The order of levels in a sextic-plus-octic potential in three dimensions

(a) A particle in three dimensions has H = −∇² + V with V = r⁸/2 + r⁶/4 (ħ²/2m = 1). Let E(n, ℓ) be the level with n radial nodes and angular momentum ℓ ≥ 0. Place E(1, 0) among the nodeless levels E(0, ℓ).
(b) Place E(1, 1) among the nodeless levels E(0, ℓ). The rest is as in (a).

Bounds are rounded outwards (lower ones down, upper ones up). Percentages come from the rounded numbers as printed.

(a) Sector ℓ = 0. Here ∇²ψ = ψ″ + 2ψ′/r, with weight r². Let ξ = P exp(−∫W dr) have one node. States that vanish at ξ's node form a subspace of codimension one, on which Barta's argument works on each side, so E(1, 0) ≥ inf U with U = Hξ/ξ = V + div W − W² + (2WP′ − ∇²P)/P and div W = W′ + 2W/r. W is chosen to cancel the pole, and primes mean d/dr. Take P = r² − 5/8 and W = 7r³/8 + 593r/320. Then
  2WP′ − ∇²P = 7r⁴/2 + 593r²/80 − 6 = (7r²/2 + 48/5)(r² − 5/8)
  V + div W − W² = r⁸/2 − 33r⁶/64 − 4151r⁴/1280 + 96351r²/102400 + 1779/320
  U = r⁸/2 − 33r⁶/64 − 4151r⁴/1280 + 454751r²/102400 + 4851/320
  U − 74/5 = (r² − 15/8)²(r⁴/2 + 87r²/64 + 31/320) + 161r²/6400 + 77/4096 ≥ 0
so E(1, 0) ≥ 74/5 = 14.8.

Take φ = e^(−7r²/4) and the orthogonal χ = (r² − 3/7)φ. Matrix elements are taken as (g, Hh) = ∫(g′h′ + Vgh). Averaging over the normalized φ², ⟨rⁿ⁺²⟩/⟨rⁿ⟩ = (n + 3)/7, so ⟨r²⟩ = 3/7, ⟨r⁴⟩ = 15/49, ⟨r⁶⟩ = 15/49, ⟨r⁸⟩ = 135/343, ⟨r¹⁰⟩ = 1485/2401 and ⟨r¹²⟩ = 19305/16807. Then
  (φ, Hφ) = ⟨r⁸/2 + r⁶/4 + 49r²/4⟩ = 135/686 + 15/196 + 21/4 = 3789/686
  (φ, Hχ) = ⟨r¹⁰/2 + r⁸/28 − 3r⁶/28 + 49r⁴/4 − 49r²/4⟩ = 1485/4802 + 135/9604 − 45/1372 + 15/4 − 21/4 = −2904/2401
  (χ, Hχ) = ⟨r¹²/2 − 5r¹⁰/28 − 6r⁸/49 + 1205r⁶/98 − 49r⁴/2 + 49r²/4⟩ = 19305/33614 − 7425/67228 − 810/16807 + 18075/4802 − 15/2 + 21/4 = 32433/16807
  ‖χ‖² = ⟨r⁴ − 6r²/7 + 9/49⟩ = 15/49 − 18/49 + 9/49 = 6/49
The Ritz values solve (E − 3789/686)(E − 10811/686) = 1405536/117649, so E(0, 0) ≤ 3650/343 − √((3511/686)² + 1405536/117649) < 4.466 and E(1, 0) ≤ 3650/343 + √((3511/686)² + 1405536/117649) < 16.818.

Sector ℓ = 2, where ψ = r²f(r) times a harmonic and the weight is r⁶. The state f = e^(−ar²/2) has ⟨rⁿ⁺²⟩/⟨rⁿ⟩ = (n + 7)/(2a), and kinetic energy 7a/2. So ⟨H⟩ = 7a/2 + 9009/(32a⁴) + 693/(32a³), which has a minimum near a = 3.29, and a = 7/2 gives E(0, 2) ≤ 49/4 + 1287/686 + 99/196 = 10037/686 < 14.632.

Sector ℓ = 3, where ψ = r³f(r) times a harmonic and the weight is r⁸. Here H ≥ inf U with U = V + div W − W² and div W = W′ + 8W/r. For W = 3r,
  div W = 27 and W² = 9r²
  U = r⁸/2 + r⁶/4 − 9r² + 27
  U − 843/50 = r⁸/2 + r⁶/4 − 9r² + 507/50 = (1/2)(r⁴ + r²/4 − 11/4)² + (87/32)(r² − 133/87)² + 43/8700 ≥ 0
so E(0, 3) ≥ 843/50 = 16.86.

So E(0, 2) < E(1, 0) < E(0, 3), with 14.800 ≤ E(1, 0) ≤ 16.818, a width of 18% of its numerical height above E(0, 0). Numerically (uncertified), E(1, 0) ≈ 15.8047, E(0, 0) ≈ 4.3829, E(0, 2) ≈ 13.8785 and E(0, 3) ≈ 19.8705.

(b) Sector ℓ = 1. Writing ψ = rYf(r), with Y a spherical harmonic, makes f a radial function in 5 dimensions, with ∇²f = f″ + 4f′/r and weight r⁴. States that vanish at ξ's node form a subspace of codimension one, on which Barta's argument works on each side, so E(1, 1) ≥ inf U with U = Hξ/ξ = V + div W − W² + (2WP′ − ∇²P)/P and div W = W′ + 4W/r. Take P = r² − 9/10 and W = 3r³/4 + 757r/360. Then
  2WP′ − ∇²P = 3r⁴ + 757r²/90 − 10 = (3r² + 100/9)(r² − 9/10)
  V + div W − W² = r⁸/2 − 5r⁶/16 − 757r⁴/240 + 107351r²/129600 + 757/72
  U = r⁸/2 − 5r⁶/16 − 757r⁴/240 + 496151r²/129600 + 173/8
  U − 173/8 = r²(r² − 5/3)²(r²/2 + 257/192) + (1/64)r²(r² − 13/5)² + 587r²/129600 ≥ 0
so E(1, 1) ≥ 173/8 > 21.62.

Take φ = √r·e^(−2r²) and the orthogonal χ = (r² − 3/4)φ. Averaging over the normalized φ², ⟨rⁿ⁺²⟩/⟨rⁿ⟩ = (n + 6)/8, so ⟨1/r²⟩ = 2, ⟨r²⟩ = 3/4, ⟨r⁴⟩ = 3/4, ⟨r⁶⟩ = 15/16, ⟨r⁸⟩ = 45/32, ⟨r¹⁰⟩ = 315/128 and ⟨r¹²⟩ = 315/64. Then
  (φ, Hφ) = ⟨r⁸/2 + r⁶/4 + 16r² − 4 + 1/(4r²)⟩ = 45/64 + 15/64 + 12 − 4 + 1/2 = 151/16
  (φ, Hχ) = ⟨r¹⁰/2 − r⁸/8 − 3r⁶/16 + 16r⁴ − 24r² + 17/4 − 3/(16r²)⟩ = 315/256 − 45/256 − 45/256 + 12 − 18 + 17/4 − 3/8 = −319/256
  (χ, Hχ) = ⟨r¹²/2 − r¹⁰/2 − 3r⁸/32 + 1033r⁶/64 − 44r⁴ + 133r²/4 − 33/8 + 9/(64r²)⟩ = 315/128 − 315/256 − 135/1024 + 15495/1024 − 33 + 399/16 − 33/8 + 9/32 = 1107/256
  ‖χ‖² = ⟨r⁴ − 3r²/2 + 9/16⟩ = 3/4 − 9/8 + 9/16 = 3/16
The Ritz values solve (E − 151/16)(E − 369/16) = 101761/12288, so E(0, 1) ≤ 65/4 − √((109/16)² + 101761/12288) < 8.86 and E(1, 1) ≤ 65/4 + √((109/16)² + 101761/12288) < 23.65.

Sector ℓ = 3, where ψ = r³f(r) times a harmonic and the weight is r⁸. The state f = e^(−ar²/2) has ⟨rⁿ⁺²⟩/⟨rⁿ⟩ = (n + 9)/(2a), and kinetic energy 9a/2. So ⟨H⟩ = 9a/2 + 19305/(32a⁴) + 1287/(32a³), which has a minimum near a = 3.63, and a = 4 gives E(0, 3) ≤ 18 + 19305/8192 + 1287/2048 = 171909/8192 < 20.99.

Sector ℓ = 5, where ψ = r⁵f(r) times a harmonic and the weight is r¹². Here H ≥ inf U with U = V + div W − W² and div W = W′ + 12W/r. For W = 4r,
  div W = 52 and W² = 16r²
  U = r⁸/2 + r⁶/4 − 16r² + 52
  U − 89/3 = r⁸/2 + r⁶/4 − 16r² + 67/3 = r²(r² − 2)²(r²/2 + 9/4) + 7(r² − 25/14)² + 1/84 ≥ 0
so E(0, 5) ≥ 89/3 > 29.66.

So E(0, 3) < E(1, 1) < E(0, 5), with 21.62 ≤ E(1, 1) ≤ 23.65, a width of 14% of its numerical height above E(0, 1). These bounds don't place E(0, 4). Numerically (uncertified), E(1, 1) ≈ 22.876, E(0, 1) ≈ 8.684, E(0, 3) ≈ 19.871, E(0, 4) ≈ 26.592 and E(0, 5) ≈ 33.991.